Raising a lower bound with T1 and T2 operators, a few at a time: 5 electrons in 4 orbitals of Si₅⁻ as a flat ring with equal angles and spacing 3.05 Å

Si₅⁻, as a flat ring with equal angles and spacing 3.05 Å. We keep 5 electrons in 4 localized ROHF/6-31G* orbitals of the doublet, and freeze the other 66. Filled in the mean field: 1 = s(Si5), 2 = σ(Si1–Si5–Si4). Half filled: 3 = σ′(Si1–Si5–Si4). Empty: 4 = σ*(Si1–Si5).

Let a_p and b_p remove an up and a down electron from orbital p, and E_pq = a_p†a_q + b_p†b_q. Then H = Σ h_pq E_pq + ½ Σ (pq|rs) (E_pq E_rs − δ_qr E_ps) is defined by these rounded integrals, with h_pq = h_qp and (pq|rs) = (qp|rs) = (rs|pq). Any others are set to zero. That can drop small repulsion integrals, apart from their mean field, which we add to h. With that and the rounding, this H is only a model of the active space. Energies are in millihartree.
h11 = −1546, h22 = −1106, h33 = −1101, h44 = −918, h13 = 44, h14 = 105, h24 = 147, h34 = 122
(11|11) = 381, (11|22) = 275, (11|33) = 296, (11|44) = 277, (22|22) = 257, (22|33) = 234, (22|44) = 247, (33|33) = 266, (33|44) = 237, (44|44) = 302
(12|12) = 51, (13|13) = 60, (14|14) = 39, (23|23) = 28, (24|24) = 51, (34|34) = 35
(11|13) = −23, (11|14) = −38, (11|24) = −60, (11|34) = −50, (22|13) = 11, (22|14) = −17, (22|24) = −19, (22|34) = −11, (33|13) = −24, (33|14) = −14, (33|24) = −30, (33|34) = −33, (44|12) = 32, (44|13) = 6, (44|14) = −20, (44|23) = 34, (44|24) = 10, (44|34) = 4
(12|14) = −25, (12|23) = 19, (12|24) = 13, (12|34) = 16, (13|14) = −16, (13|24) = 19, (13|34) = 14, (14|23) = 3, (14|24) = 13, (14|34) = 5, (23|24) = 16, (23|34) = 8, (24|34) = 35

E₀ is the lowest energy of this finite-basis H for 5 electrons with total spin 1/2. ⟨H⟩ is linear in the moments γ_pq = ⟨E_pq⟩ and Γ(pq|rs) = ⟨E_pq E_rs⟩ − δ_qr γ_ps, the spin-free one- and two-electron reduced density matrices (RDMs). As H is real, we can take the state to be real, with γ_pq = γ_qp and Γ(pq|rs) = Γ(rs|pq) = Γ(qp|sr). Minimizing ⟨H⟩ over all values of the moments that meet a chosen set of necessary conditions is a semidefinite program, and gives a lower bound (the variational 2-RDM method, or bootstrap).

Our operators are the excitations E_pq, the triplet excitations M_pq = √6 b_p†a_q, the singlet pairs S_pq = b_q a_p + b_p a_q, the triplet pairs T_pq = √6 a_q a_p, the hole pairs S† and T†, and c_p = √2 a_p and c†. The square roots only clear fractions. Averaging a state over all directions of its spin leaves γ and Γ unchanged, so we always do so, for trial states too. Then γ and Γ determine the averages of our operators' products, through ⟨a_p†a_q⟩ = γ_pq/2, ⟨a_p†b_r†b_s a_q⟩ = [2Γ(pq|rs) + Γ(ps|rq)]/6 and ⟨a_p†a_r†a_s a_q⟩ = [Γ(pq|rs) − Γ(ps|rq)]/6, and the same with a and b exchanged.

The N-representability conditions that we impose are:
- Sum rules, two for the number of electrons and one for the total spin: Σ γ_pp = 5, Σ_r Γ(pq|rr) = 4γ_pq and Σ Γ(pq|qp) = −4.
- The square O†O has ⟨O†O⟩ ≥ 0 for every real combination O of the operators in a chosen basis, so that their moment matrix ⟨A†B⟩ is positive semidefinite. It has a block for each type of operator, and the constant 1 counts as type E. Complete blocks give the P (S, T), Q (S†, T†) and G (E, M) conditions.

For a cubic operator O, the three-body terms cancel in the anticommutator {O†, O} = O†O + OO†, which we take as its square. So ⟨{O†, O}⟩ ≥ 0 is one more condition on the same moments (Erdahl). Cubic operators in the basis get blocks of their own, with entries ⟨{A†, B}⟩. The blocks Ec and Ma hold the products E_pq c_r (spin 1/2) and M_pq a_r (spin 3/2), and if complete they give the T2 condition. Sc and Ta hold S_pq c_r (spin 1/2) and T_pq a_r (spin 3/2), and give T1. Not all are independent, as S_pq c_r + S_qr c_p + S_rp c_q = 0.

This H is small enough to diagonalize, so we do that first. To make a trial state, we take the main kets of the exact lowest state, and optimize and round their amplitudes. This trial state, which we don't normalize, gives an upper bound. In its kets, pq creates the singlet pair a_p†b_q† + a_q†b_p†, pp creates a_p†b_p†, and a lone p creates a_p†.
ψ = 500|11 22 3⟩ − 61|11 44 3⟩ + 48|11 44 2⟩ + 37|11 33 4⟩ − 24|11 33 2⟩ − 21|22 44 3⟩ − 15|11 23 4⟩ + 14|12 44 3⟩ − 13|22 33 4⟩ + 13|24 33 1⟩ − 12|13 22 4⟩ + 8|11 22 4⟩ + 7|22 44 1⟩ + 6|11 24 3⟩ − 5|12 33 4⟩ − 4|14 22 3⟩ − 4|33 44 2⟩ − 3|13 44 2⟩
Its energy is U ≈ −3812.725, and its correlation energy, counted from its first ket, is 15.7. The orbitals hold 1.99, 1.94, 1.00 and 0.07 electrons. By the gap we mean U minus the lower bound, and by a gain or loss a rise or fall of the lower bound. We also use E₀ to judge our progress and decide when to stop.

We start with every linear and quadratic operator in the basis. The bound is then −3813.715.

At each step we look for single operators or small groups that would rule out the current minimizer, and shortlist them, mainly by cheap estimates that use ψ. We try each candidate by solving again, and keep the one that raises the bound most per operator. Those that we show or work through are picked afterwards: the winner, and a sample that favours large gains and violations. Choices are made before rounding, and ties or very near ties are broken arbitrarily. Gains, losses and computed bounds follow from the rounded gaps, so a very small gain or loss shows as zero. Moments, matrix entries, weights and other diagnostics are each rounded from unrounded values, so they can disagree in the last digits, or show as zero when small. Numbers are computed in floating point unless they are called proved. Proved bounds are rounded outwards, and the windows between them come from the printed numbers, as do percentages. By the minimizer we mean the optimal moments, taken near their analytic centre if they aren't unique.

The dual solution is a certificate: it writes ⟨H⟩ as the bound plus nonnegative terms, such as weighted squares. A term's slack is its value in ψ, so the slacks add up to the gap and show where the bound, or ψ, falls short. In a tight certificate, an operator's square can therefore have a large weight only if the operator nearly annihilates ψ. A certificate's split into squares isn't unique, so squares that we quote in different places can come from different splits. If a square averages to −v at the minimizer, forcing it up to zero should raise the bound by about kv²/2, where k is its stiffness. A new operator often gains more than that, since it allows other squares too. One extra solve gives the stiffness of every square: 1/k = gᵀ(∇²Φ)⁻¹g, where g is the gradient of that average with respect to the independent moments, and Φ = −μ Σ log det is the interior-point solver's barrier, summed over the blocks and scalar inequalities, at the central path's point with μ = gap/200.

Step 1. The gap is 0.990. We try 21 candidates, and show 7.
The off-diagonal moments that lower the minimizer's energy most, relative to ψ, are γ14 = 0.003 (0.007 in ψ; coefficient 210 in ⟨H⟩, counting every term with this moment), Γ(24|34) = −0.109 (−0.098 in ψ; coefficient 70 in ⟨H⟩), Γ(14|14) = −0.098 (−0.080 in ψ; coefficient 39 in ⟨H⟩) and Γ(13|31) = −1.000 (−0.993 in ψ; coefficient 60 in ⟨H⟩).
add | lowest eigenvector of the enlarged matrix | eigenvalue −v | eigenvector's square in ψ | k | kv²/2 | gain
M22a4, M23a4, M42a4 | M42a4 − 0.2 M22a4 − 0.09 M23a4 | −0.011 | 0.010 | 1000 | 0.061 | 0.063
M23a4, M42a4 | M42a4 − 0.08 M23a4 | −0.0088 | 0.012 | 970 | 0.038 | 0.037
M23a4, M42a4, M43a4 | M42a4 + 0.2 M43a4 − 0.09 M23a4 | −0.011 | 0.0085 | 1300 | 0.079 | 0.073
S11c4, S12c4, S13c4 | 0.8 S12c4 + 0.5 S13c4 + 0.2 S11c4 | −0.0046 | 0.0041 | 3600 | 0.038 | 0.038
S14c2, S14c3 | 0.9 S14c2 + 0.5 S14c3 | −0.0043 | 0.0038 | 4900 | 0.045 | 0.041
S22c4, S23c4, S33c4 | 0.7 S23c4 + 0.6 S33c4 − 0.5 S22c4 | −0.018 | 0.013 | 220 | 0.036 | 0.037
T12a4, T13a4 | 0.9 T12a4 + 0.5 T13a4 | −0.0072 | 0.0027 | 2700 | 0.070 | 0.057
We keep T12a4 and T13a4. Since T13a4 takes an electron from the nearly empty σ*(Si1–Si5), and its adjoint puts an electron into the nearly full s(Si5), both nearly annihilate ψ, and its square averages to only 0.070 there. The new certificate has T13a4 in the square of T12a4 + 0.53 T13a4, with weight 12, and its cross terms with T13a4 supply 13 of the coefficient 68 of Γ(23|44) in ⟨H⟩.

Step 2. The gap is 0.933. We try 20 candidates, and show 4.
Terms with most slack, taking at most one from each block: the square of E24 + 0.69 E34 + 0.44 E44 − 0.54 + … with weight 52 has 0.22; the square of M44 + 0.53 M24 + 0.45 M11 + 0.35 M34 + … with weight 18 has 0.21; the square of S11† − 0.78 S13† − 0.77 S14† + 0.44 S23† + … with weight 38 has 0.14.
Gains from some candidates: M23a4, M42a3 and M42a4 → 0.073; S11c4, S12c4 and S13c4 → 0.004; S22c3, S23c4 and S33c4 → 0.010; S22c4, S23c4 and S33c4 → 0.009.
A larger group can help where its members can't. So when progress is slow, we may also add many of a block's operators at once, and repeatedly drop those that the certificate needs least. Of the groups along the way that are small enough for one step (never over 14) and keep over 15% of the gain that the pruning starts with, we take the one that gains most per operator. Blocks that are hardly violated or lack fewer than four operators are left out. A dash means that the operators added gain too little to be worth pruning, or that pruning left no such group.
block | lowest eigenvalue if complete | missing operators | gain from all | group left by pruning | its gain | per operator
Ec | −0.021 | 64 | 0.880 | – | – | –
Ma | −0.015 | 24 | 0.489 | M11a2, M11a4, M12a3, M22a4, M23a4, M31a2, M31a3, M31a4, M41a2, M41a3, M41a4, M42a3, M42a4, M43a4 | 0.331 | 0.024
Sc | −0.028 | 24 | 0.658 | S11c2, S11c3, S11c4, S22c1, S22c3, S22c4, S23c1, S23c4, S24c1, S33c4, S34c1, S34c2, S44c1, S44c3 | 0.439 | 0.031
We keep S11c2, S11c3, S11c4, S22c1, S22c3, S22c4, S23c1, S23c4, S24c1, S33c4, S34c1, S34c2, S44c1 and S44c3.

Step 3. The gap is 0.494. We try 22 candidates, and show 10.
Terms with most slack: the square of S13† − 0.76 S11† + 0.45 S14† − 0.37 S12† + … with weight 48 has 0.08; the square of E24 − 0.83 E14 + 0.56 E34 + 0.45 E13 + … with weight 27 has 0.07; the square of S34c1 − 0.98 S33c4 + 0.86 S24c1 + 0.84 S44c1 + … with weight 7.4 has 0.07.
The minimizer has γ23 = 0.0278 (0.0268 in ψ; coefficient 0 in ⟨H⟩). For A = T12a4, B = T13a4 and C = T23a4,
⟨{A†, A}⟩ = 6 − 3γ11 − 3γ22 − 3γ44 + Γ(11|22) + Γ(11|44) − Γ(12|21) − Γ(14|41) + Γ(22|44) − Γ(24|42) = 0.0247
⟨{A†, B}⟩ = −3γ23 + Γ(11|23) − Γ(12|31) + Γ(23|44) − Γ(24|43) = −0.0413, ⟨{B†, B}⟩ = 6 − 3γ11 − 3γ33 − 3γ44 + Γ(11|33) + Γ(11|44) − Γ(13|31) − Γ(14|41) + Γ(33|44) − Γ(34|43) = 0.0691
⟨{A†, C}⟩ = 3γ13 + Γ(12|23) − Γ(13|22) − Γ(13|44) + Γ(14|43) = 0.0066, ⟨{B†, C}⟩ = −3γ12 + Γ(12|33) + Γ(12|44) − Γ(13|32) − Γ(14|42) = −0.0169, ⟨{C†, C}⟩ = 6 − 3γ22 − 3γ33 − 3γ44 + Γ(22|33) + Γ(22|44) − Γ(23|32) − Γ(24|42) + Γ(33|44) − Γ(34|43) = 0.014
So O = A + 0.7B + 0.3C has ⟨{O†, O}⟩ = −0.0011, against 0.0029 in ψ.
Adding T23a4 would give the enlarged matrix the lowest eigenvalue −0.00083, whose eigenvector's square has stiffness 9800, which suggests a gain of 0.003. It gains 0.005.
Other candidates:
add | eigenvector | −v | in ψ | k | kv²/2 | gain
M23a4, M42a4, M43a4 | 0.9 M42a4 + 0.3 M43a4 − 0.08 M23a4 | −0.0024 | 0.0076 | 2200 | 0.006 | 0.007
S12c4, S13c2, S13c4 | 0.8 S33c4 + 0.4 S12c4 + 0.4 S13c4 + 0.2 S23c4 + … | −0.0088 | 0.00072 | 1600 | 0.062 | 0.083
S12c4, S13c2, S14c3 | 0.8 S33c4 + 0.4 S12c4 − 0.3 S14c3 − 0.2 S34c1 + … | −0.0081 | 0.00076 | 1900 | 0.062 | 0.083
S12c4, S13c4 | 0.5 S33c4 + 0.5 S13c4 + 0.5 S12c4 + 0.4 S23c4 + … | −0.0070 | 0.0015 | 1400 | 0.034 | 0.059
S13c2 | S33c4 − 0.2 S24c1 + 0.2 S34c2 + 0.08 S13c2 + … | −0.0051 | 0.0013 | 2300 | 0.030 | 0.034
S13c4, S14c2 | 0.5 S33c4 + 0.5 S23c4 + 0.4 S13c4 − 0.4 S14c2 + … | −0.0064 | 0.0012 | 1700 | 0.035 | 0.059
S33c1 | 0.6 S44c1 + 0.5 S33c1 − 0.5 S34c1 + 0.2 S24c1 + … | −0.0080 | 0.0022 | 4900 | 0.16 | 0.090
S33c2 | 0.6 S33c4 + 0.5 S23c4 − 0.4 S34c2 + 0.2 S33c2 + … | −0.0012 | 0.0043 | 3700 | 0.003 | 0.012
S44c2 | 0.6 S33c4 − 0.5 S44c2 − 0.5 S34c2 + 0.4 S23c4 + … | −0.0028 | 0.0022 | 1500 | 0.006 | 0.014
We keep S33c1, which takes three electrons from s(Si5) and σ′(Si1–Si5–Si4). The new certificate has S33c1 in the square of S44c1 − 0.87 S34c1 + 0.62 S33c1 − 0.58 S22c4 + …, with weight 6.4, and its cross terms with S33c1 supply 32 of the coefficient 35 of Γ(34|34) in ⟨H⟩.

Step 4. The gap is 0.404. We try 17 candidates, and show 6.
The minimizer has Γ(44|44) = 0.0566 (0.0539 in ψ) and Γ(24|42) = −0.0120 (−0.0145 in ψ; coefficient 51 in ⟨H⟩). For A = M42a4, B = M43a4 and C = M23a4,
⟨{A†, A}⟩ = 3γ44 − Γ(22|44) − 2Γ(24|42) − 3Γ(44|44) = 0.01558
⟨{A†, B}⟩ = −Γ(23|44) − 2Γ(24|43) = 0.0010, ⟨{B†, B}⟩ = 3γ44 − Γ(33|44) − 2Γ(34|43) − 3Γ(44|44) = 0.0274
⟨{A†, C}⟩ = −3Γ(23|24) = 0.2002, ⟨{B†, C}⟩ = 3γ24 − Γ(23|34) − 2Γ(24|33) − 3Γ(24|44) = 0.127, ⟨{C†, C}⟩ = 3γ22 − 2Γ(22|33) − 2Γ(22|44) − Γ(23|32) − Γ(24|42) + Γ(33|44) − Γ(34|43) = 2.94
So O = A + 0.3B − 0.08C has ⟨{O†, O}⟩ = −0.00067, against 0.0087 in ψ.
Adding M23a4, M42a4 and M43a4 would give eigenvalue −0.00065 and stiffness 2200, so we expect less than 0.001. They gain 0.000.
Other candidates:
add | eigenvector | −v | in ψ | k | kv²/2 | gain
M23a4, M33a4, M42a4 | M42a4 − 0.07 M23a4 − 0.03 M33a4 | −0.00021 | 0.0090 | 1900 | <0.001 | 0.000
S12c3 | 0.9 S33c4 − 0.3 S24c1 − 0.2 S33c1 − 0.08 S12c3 + … | −0.0046 | 0.0010 | 3200 | 0.034 | 0.040
S12c4, S13c2, S33c2 | 0.8 S33c4 + 0.3 S12c4 + 0.3 S33c2 − 0.2 S33c1 + … | −0.0074 | 0.0014 | 1600 | 0.044 | 0.072
S13c2 | 0.9 S33c4 − 0.3 S24c1 − 0.2 S33c1 + 0.08 S13c2 + … | −0.0046 | 0.0010 | 3200 | 0.034 | 0.040
S44c2 | 0.7 S44c2 − 0.6 S33c4 − 0.3 S23c4 + 0.3 S34c2 + … | −0.0039 | 0.0019 | 2100 | 0.016 | 0.020
We keep S12c3, which takes three electrons from s(Si5), σ(Si1–Si5–Si4) and σ′(Si1–Si5–Si4).

Step 5. The gap is 0.364. We try 14 candidates, and show 6.
Slack in each block or other part of the certificate, leaving out any that rounds to zero: E 0.047, M 0.048, S† 0.107, T† 0.007, Sc 0.151, Ta 0.004.
Terms with most slack: the square of S34c1 + 0.8 S34c2 − 0.52 S44c1 − 0.5 S33c4 + … with weight 9.1 has 0.07; the square of S13† − 0.59 S11† − 0.25 S12† − 0.19 S33† + … with weight 67 has 0.06; the square of M14 − 0.25 M11 + 0.11 M21 + 0.1 M12 + … with weight 44 has 0.05.
The minimizer has γ23 = 0.0287 (0.0268 in ψ; coefficient 0 in ⟨H⟩) and Γ(11|44) = 0.1131 (0.1159 in ψ). For A = T12a4, B = T13a4 and C = T23a4,
⟨{A†, A}⟩ = 6 − 3γ11 − 3γ22 − 3γ44 + Γ(11|22) + Γ(11|44) − Γ(12|21) − Γ(14|41) + Γ(22|44) − Γ(24|42) = 0.02706
⟨{A†, B}⟩ = −3γ23 + Γ(11|23) − Γ(12|31) + Γ(23|44) − Γ(24|43) = −0.04308, ⟨{B†, B}⟩ = 6 − 3γ11 − 3γ33 − 3γ44 + Γ(11|33) + Γ(11|44) − Γ(13|31) − Γ(14|41) + Γ(33|44) − Γ(34|43) = 0.0686
⟨{A†, C}⟩ = 3γ13 + Γ(12|23) − Γ(13|22) − Γ(13|44) + Γ(14|43) = 0.0078, ⟨{B†, C}⟩ = −3γ12 + Γ(12|33) + Γ(12|44) − Γ(13|32) − Γ(14|42) = −0.0160, ⟨{C†, C}⟩ = 6 − 3γ22 − 3γ33 − 3γ44 + Γ(22|33) + Γ(22|44) − Γ(23|32) − Γ(24|42) + Γ(33|44) − Γ(34|43) = 0.013
So O = A + 0.7B + 0.2C has ⟨{O†, O}⟩ = −0.00048, against 0.0025 in ψ.
Adding T23a4 would give eigenvalue −0.00035 and stiffness 9400, so we expect 0.001. It gains 0.001.
Other candidates:
add | eigenvector | −v | in ψ | k | kv²/2 | gain
S12c4, S13c4 | 0.5 S33c4 + 0.5 S12c4 + 0.5 S23c4 + 0.5 S13c4 + … | −0.0045 | 0.0013 | 1700 | 0.017 | 0.050
S13c4 | 0.7 S23c4 + 0.4 S33c4 + 0.3 S13c4 − 0.3 S34c2 + … | −0.0023 | 0.0035 | 3100 | 0.008 | 0.017
S14c2, S14c3 | 0.5 S14c2 − 0.5 S23c4 − 0.5 S33c4 + 0.4 S14c3 + … | −0.0042 | 0.00057 | 2100 | 0.019 | 0.050
S33c2 | 0.7 S33c4 − 0.4 S24c1 − 0.4 S33c1 + 0.3 S33c2 + … | −0.0015 | 0.0011 | 6700 | 0.008 | 0.016
S44c2 | 0.8 S44c2 + 0.3 S44c1 − 0.3 S33c4 + 0.3 S24c1 + … | −0.0025 | 0.00085 | 1000 | 0.003 | 0.014
We keep S12c4 and S13c4. Since S13c4 takes an electron from the nearly empty σ*(Si1–Si5), and its adjoint puts an electron into the nearly full s(Si5), both nearly annihilate ψ, and its square averages to only 0.050 there. The new certificate has S13c4 in the square of S34c1 + 0.74 S12c4 − 0.7 S44c1 + 0.5 S13c4 + …, with weight 17, and its cross terms with S13c4 supply 17 of the coefficient 39 of Γ(14|41) in ⟨H⟩.

Step 6. The gap is 0.314. We try 4 candidates, and show 2.
Gains from some candidates: S33c2 → 0.031; S44c2 → 0.020.
We keep S33c2, which takes three electrons from σ(Si1–Si5–Si4) and σ′(Si1–Si5–Si4).

Step 7. The gap is 0.283. We try 3 candidates, and show 1.
Gains from some candidates: S44c2 → 0.008.
We keep S44c2, which takes three electrons from σ(Si1–Si5–Si4) and σ*(Si1–Si5).

Step 8. The gap is 0.275. We try 3 candidates.
Gains from some candidates: M11a4, M12a3, M21a4 and M31a2 → 0.001; M11a4, M12a3, M21a4, M31a2 and M31a3 → 0.010; M23a4, M32a4, M33a4, M42a4 and M43a4 → 0.001.
We again try pruning whole blocks.
block | lowest eigenvalue if complete | missing operators | gain from all | group left by pruning | its gain | per operator
Ec | −0.0044 | 64 | 0.230 | – | – | –
Ma | −0.0041 | 24 | 0.111 | M11a2, M11a3, M13a4, M21a3, M21a4, M23a4, M31a2, M31a3, M31a4, M41a2, M41a3, M41a4, M42a4, M43a4 | 0.081 | 0.0058
We keep M11a2, M11a3, M13a4, M21a3, M21a4, M23a4, M31a2, M31a3, M31a4, M41a2, M41a3, M41a4, M42a4 and M43a4.

Step 9. The gap is 0.194. We try 12 candidates.
Slack by part: E 0.030, M 0.033, S† 0.049, T† 0.001, Ma 0.034, Sc 0.047.
Terms with most slack: the square of S13† − 0.82 S11† + 0.26 S14† − 0.24 S33† + … with weight 51 has 0.042; the square of M14 − 0.23 M11 + 0.12 M24 + 0.09 M12 + … with weight 46 has 0.033; the square of E14 − 0.8 E24 − 0.18 E44 + 0.33 + … with weight 49 has 0.030.
As a check, we then solve for each operator not yet in block Ma, with these gains: M11a4 → 0.008; M12a3 → 0.003; M12a4 → 0.007; M21a2 → 0.002; M22a3 → 0.000; M22a4 → 0.001; M32a3 → 0.001; M32a4 → 0.001; M33a4 → 0.001; M42a3 → 0.001.
The best of these is also the best of our candidates. We keep M11a4, which takes two electrons from s(Si5) and σ*(Si1–Si5) and puts one into s(Si5). The new certificate has M11a4 in the square of M11a3 + 0.97 M11a2 + 0.49 M11a4 − 0.24 M42a4 + …, with weight 9.3, and its cross terms with M11a4 supply −13 of the coefficient −50 of Γ(12|41) in ⟨H⟩.

Step 10. The gap is 0.186. We try 12 candidates, and show 8.
add | eigenvector | −v | in ψ | k | kv²/2 | gain
M12a3 | 0.8 M11a4 + 0.5 M11a2 + 0.2 M12a3 − 0.2 M41a4 + … | −0.00051 | 0.00028 | 40000 | 0.005 | 0.007
M12a4, M32a3, M32a4 | 0.6 M11a4 + 0.5 M21a4 − 0.5 M12a4 − 0.4 M11a2 + … | −0.00062 | 0.00049 | 27000 | 0.005 | 0.006
M12a4, M32a4, M33a4 | 0.5 M21a4 − 0.4 M11a2 + 0.4 M11a4 − 0.4 M12a4 + … | −0.00077 | 0.00053 | 28000 | 0.008 | 0.010
M21a2 | 0.8 M11a2 + 0.3 M42a4 − 0.3 M41a4 + 0.09 M21a2 + … | −0.000056 | 0.00053 | 190000 | <0.001 | 0.000
M22a4 | 0.5 M42a4 − 0.5 M41a4 − 0.4 M11a3 − 0.03 M22a4 + … | −0.000023 | 0.00071 | 660000 | <0.001 | 0.000
M32a4 | 0.5 M41a4 − 0.5 M42a4 + 0.4 M21a4 + 0.03 M32a4 + … | −0.000022 | 0.00074 | 660000 | <0.001 | 0.000
M33a4 | 0.6 M11a2 + 0.5 M42a4 − 0.4 M41a4 − 0.006 M33a4 + … | −0.000049 | 0.00060 | 510000 | 0.001 | 0.001
M42a3 | 0.5 M42a4 − 0.5 M41a4 − 0.4 M21a4 − 0.003 M42a3 + … | −0.000024 | 0.00076 | 770000 | <0.001 | 0.000
We keep M12a3, which takes two electrons from σ(Si1–Si5–Si4) and σ′(Si1–Si5–Si4) and puts one into s(Si5).

Step 11. The gap is 0.179. We try 14 candidates, and show 4.
Gains from some candidates: M12a4 and M32a3 → 0.002; M12a4, M32a3, M32a4 and M33a4 → 0.013; M12a4, M32a4 and M33a4 → 0.007; M33a4 → 0.002.
We again try pruning whole blocks.
block | lowest eigenvalue if complete | missing operators | gain from all | group left by pruning | its gain | per operator
Ec | −0.0023 | 64 | 0.134 | – | – | –
Ma | −0.00083 | 8 | 0.015 | M12a4, M32a3, M32a4, M33a4 | 0.013 | 0.0033
We keep M12a4, M32a3, M32a4 and M33a4.

At steps 1 and 7 we also tried adding many operators at once and pruning them, but got no better small group. With 42 operators added, the bound is −3812.891 and the gap is 0.166. We stop here, after trying two more steps and undoing them, because they gain little per operator. The first one's best candidate, M21a2, would gain only 0.001. Adding many operators at once and pruning them gives no better small group.

To judge what completing one block would gain, we can add up kv²/2 over the negative eigenvectors that it would have at the last minimizer:
block | lowest eigenvalue | Σ kv²/2 | gain
Ec | −0.0025 | 0.17 | 0.121
Ma | −0.00016 | 0.001 | 0.002
Sc | 0 | 0 | 0.000
Ta | 0.0025 | 0 | 0.000
Completing every cubic block would leave a gap of 0.044.

To see which of the first 10 choices still matter, we take each out of the final basis in turn:
operators | gain when added | loss if removed now
T12a4, T13a4 | 0.057 | 0.000
S11c2, S11c3, S11c4, S22c1, S22c3, S22c4, S23c1, S23c4, S24c1, S33c4, S34c1, S34c2, S44c1, S44c3 | 0.439 | 0.360
S33c1 | 0.090 | 0.033
S12c3 | 0.040 | 0.007
S12c4, S13c4 | 0.050 | 0.034
S33c2 | 0.031 | 0.008
S44c2 | 0.008 | 0.030
M11a2, M11a3, M13a4, M21a3, M21a4, M23a4, M31a2, M31a3, M31a4, M41a2, M41a3, M41a4, M42a4, M43a4 | 0.081 | 0.109
M11a4 | 0.008 | 0.007
M12a3 | 0.007 | 0.004

The sum-of-squares certificate for the conditions that we chose, rounded to rational numbers and verified in exact arithmetic, proves E₀ ≥ −3812.892. These are some of its main squares:
weight | operator | slack
28 | S24c1 + 0.99 S34c1 + 0.61 S23c4 + 0.38 S12c4 + … | 0.008
24 | S44c1 − 0.44 S23c4 − 0.43 S33c4 − 0.32 S12c4 + … | 0.011
14 | M11a4 + 0.6 M21a4 − 0.46 M12a4 + 0.26 M11a2 + … | 0.007
6.3 | M42a4 − 0.92 M21a4 − 0.83 M41a4 + 0.71 M11a2 + … | 0.009
4.4 | S12c4 + 0.95 S34c2 + 0.71 S13c4 + 0.49 S44c2 + … | 0.003
3.8 | M11a3 + 0.85 M11a2 + 0.6 M41a4 + 0.59 M12a4 + … | 0.007

With the trial state, we have proved −3812.892 ≤ E₀ ≤ −3812.725, a window of 0.167, or 1.1% of ψ's correlation energy. Our earlier diagonalization gave E₀ ≈ −3812.735, so the lower bound is off by 0.157 and the upper by 0.010.